Klein–Gordon levels of a spinless particle in the Hulthén potential, from both sides

In the continuum in three dimensions (ħ = c = 1, unit mass), (E − V)²ψ = (1 − ∇²)ψ with V = −0.0045/(e^(0.01r) − 1). The less singular solution is taken at r = 0. Bound the lowest positive E for ℓ = 0, ℓ = 1 and ℓ = 2. Errors are relative to the binding energy 1 − E.

Bounds are rounded outwards (lower ones down, upper ones up). Errors come from the printed numbers.

In each sector, and for any φ(r), completing a square gives 1 − ∇² ≥ M = 1 + φ′ + (2ℓ + 2)φ/r − φ². A solution needs (E − V)² ≥ M somewhere, and V ≤ 0, so E ≥ inf L with L = V + √M. From above, a trial energy E < 1 is at or above the level once ⟨(E − V)²⟩ ≥ 1 + ⟨p²⟩ in some state, so any reduced radial function u gives E ≤ ⟨V⟩ + √(1 + ⟨p²⟩ − ⟨V²⟩ + ⟨V⟩²). From a simple start, and with coefficients from convex optimization, each step adds the term that does best and can be rounded and proved in interval arithmetic, with near ties going to the shorter formula. A few of the others, picked by rank, are compared with it, using unrounded and uncertified optima. The tables give L at a few radii, the lower bound's error, and the time to round and prove it. Errors are measured from the middle of a validated node count's interval.

Take ℓ = 0. As V ≥ −0.45/r, N = ½ + √(0.25 − 0.2025) ≈ 0.717945 gives E ≥ N/√(N² + 0.2025) ≥ 0.8473 (1.5%).
1. With φ = 0.284/r + 0.5293, M = 0.203344/r² + 0.7579576/r + 0.71984151 and L ≥ 0.8484, tightest at r ≈ 0.47 and ∞.
2. Adding r/(5 + r) removes 80% of the error. That gain would be 95% as large with e^(−0.2r) and 39% with r/(25 + r²). With φ = 0.28206/r + 0.532 − 0.0042r/(5 + r), M = 0.2025021564/r² + 0.76388816/r + 0.716976 − 0.010230696/(5 + r) + 0.0044688r/(5 + r) + 0.0042r/(5 + r)² − 0.00001764r²/(5 + r)² and L ≥ 0.84933, tightest at r ≈ 1.3.
3. Adding r/(25 + r²) removes 91% of the error. That gain would be 99% as large with r e^(−0.2r) and 39% with 1/(0.5 + r). With φ = 0.282056/r + 0.53116 − 0.0037r/(5 + r) + 0.01353r/(25 + r²), φ′ + 2φ/r = 0.282056/r² + 1.06232/r − 0.0037(15 + 2r)/(5 + r)² + 0.01353(75 + r²)/(25 + r²)² and L ≥ 0.849539, tightest at r ≈ 0.62 and 2.9.
A node count gives 0.84955871 < E < 0.84955872.
step | L(0.1) | L(0.66) | L(1.7) | L(3.4) | L(7) | error | time
1 | 0.8533 | 0.8485 | 0.8493 | 0.8499 | 0.8502 | 0.77% | 70 ms
2 | 0.85054 | 0.84950 | 0.84936 | 0.84966 | 0.85018 | 0.15% | 0.2 s
3 | 0.849619 | 0.849540 | 0.849552 | 0.849544 | 0.849816 | 0.013% | 0.4 s
u = r e^(−0.65r) has ⟨p²⟩ = 0.4225, ⟨V⟩ ≈ −0.29026 and ⟨V²⟩ ≈ 0.16980, so the root is about 1.15627 and E ≤ 0.867 (12%). u = r^0.72 e^(−0.533r) has ⟨p²⟩ ≈ 0.64565682, ⟨V⟩ ≈ −0.33088358 and ⟨V²⟩ ≈ 0.36169130, so the root is about 1.18044460 and E ≤ 0.8495611 (0.0016%). The Schrödinger level, near 0.9010 with its rest mass, is too high by about 34%.

Take ℓ = 1. As V ≥ −0.45/r, N = ½ + √(2.25 − 0.2025) ≈ 1.93091 gives E ≥ N/√(N² + 0.2025) ≥ 0.9739 (9.3%).
1. With φ = 0.13/r + 0.2197, M = 0.3731/r² + 0.821678/r + 0.95173191 and L ≥ 0.97556, tightest at r ≈ 6.3 and ∞.
2. Adding r/(50 + r) removes 87% of the error. That gain would be 99% as large with r e^(−0.1r). With φ = 0.0691/r + 0.2284 − 0.011r/(50 + r), M = 0.20252519/r² + 0.88203512/r + 0.94783344 − 0.0534798/(50 + r) + 0.0050248r/(50 + r) + 0.011r/(50 + r)² − 0.000121r²/(50 + r)² and L ≥ 0.976041, tightest at r ≈ 8.2.
3. Adding r e^(−0.02r) removes 98% of the error. That gain would be 97% as large with e^(−0.05r). With φ = 0.0692/r + 0.22693 − 0.0097r/(50 + r) + 0.0001793r e^(−0.02r), φ′ + 4φ/r = 0.2076/r² + 0.90772/r − 0.0194(125 + 2r)/(50 + r)² + 0.000003586(250 − r)e^(−0.02r) and L ≥ 0.9761112, tightest at r ≈ 4.5 and 12.
A node count gives 0.976112301 < E < 0.976112302.
step | L(3) | L(5.8) | L(9.9) | L(16) | L(30) | error | time
1 | 0.97789 | 0.97559 | 0.97584 | 0.97633 | 0.97685 | 2.3% | 60 ms
2 | 0.976354 | 0.976075 | 0.976052 | 0.976159 | 0.976435 | 0.30% | 0.2 s
3 | 0.9761126 | 0.9761115 | 0.9761114 | 0.9761123 | 0.9761395 | 0.0046% | 0.3 s
u = r² e^(−0.23r) has ⟨p²⟩ = 0.0529, ⟨V⟩ ≈ −0.0495407 and ⟨V²⟩ ≈ 0.0033461, so the root is about 1.0256745 and E ≤ 0.976134 (0.091%). u = r^1.94 e^(−0.228r) has ⟨p²⟩ ≈ 0.055266495, ⟨V⟩ ≈ −0.050676717 and ⟨V²⟩ ≈ 0.003538439, so the root is about 1.026789261 and E ≤ 0.97611255 (0.0010%).

Take ℓ = 2. As V ≥ −0.45/r, N = ½ + √(6.25 − 0.2025) ≈ 2.95917 gives E ≥ N/√(N² + 0.2025) ≥ 0.98863 (24%).
1. With φ = 0.3/r + 0.138, M = 1.41/r² + 0.7452/r + 0.980956 and L ≥ 0.99043, tightest at r ≈ 17 and ∞.
2. Adding r/(100 + r) removes 87% of the error. That gain would be 97% as large with r e^(−0.05r). With φ = 0.041/r + 0.153 − 0.0173r/(100 + r), M = 0.203319/r² + 0.905454/r + 0.976591 − 0.1196814/(100 + r) + 0.0052938r/(100 + r) + 0.0173r/(100 + r)² − 0.00029929r²/(100 + r)² and L ≥ 0.990749, tightest at r ≈ 21 and ∞.
3. Adding r e^(−0.01r) removes 99.5% of the error. That gain would be 99.7% as large with e^(−0.02r). With φ = 0.04084/r + 0.15035 − 0.015r/(100 + r) + 0.00012107r e^(−0.01r), φ′ + 6φ/r = 0.2042/r² + 0.9021/r − 0.03(350 + 3r)/(100 + r)² + 0.0000012107(700 − r)e^(−0.01r) and L ≥ 0.99079781, tightest at r ≈ 11 and 29.
A node count gives 0.9907980541 < E < 0.9907980542.
step | L(8) | L(14) | L(22) | L(32) | L(50) | error | time
1 | 0.99294 | 0.99053 | 0.99054 | 0.99087 | 0.99127 | 4.0% | 80 ms
2 | 0.991075 | 0.990799 | 0.990751 | 0.990802 | 0.990938 | 0.53% | 0.1 s
3 | 0.99079810 | 0.99079788 | 0.99079792 | 0.99079788 | 0.99080210 | 0.0027% | 0.3 s
u = r³ e^(−0.15r) has ⟨p²⟩ = 9/400 = 0.0225, ⟨V⟩ ≈ −0.02033738 and ⟨V²⟩ ≈ 0.00051430, so the root is about 1.01113763 and E ≤ 0.9908003 (0.024%). u = r^2.96 e^(−0.15r) has ⟨p²⟩ ≈ 0.0231130521, ⟨V⟩ ≈ −0.0206404412 and ⟨V²⟩ ≈ 0.0005311566, so the root is about 1.0114385415 and E ≤ 0.990798101 (0.00051%).

Without the node counts, the best bounds above put the steps from one of these levels to the next between 0.126550 and 0.126574, and between 0.0146852 and 0.0146870.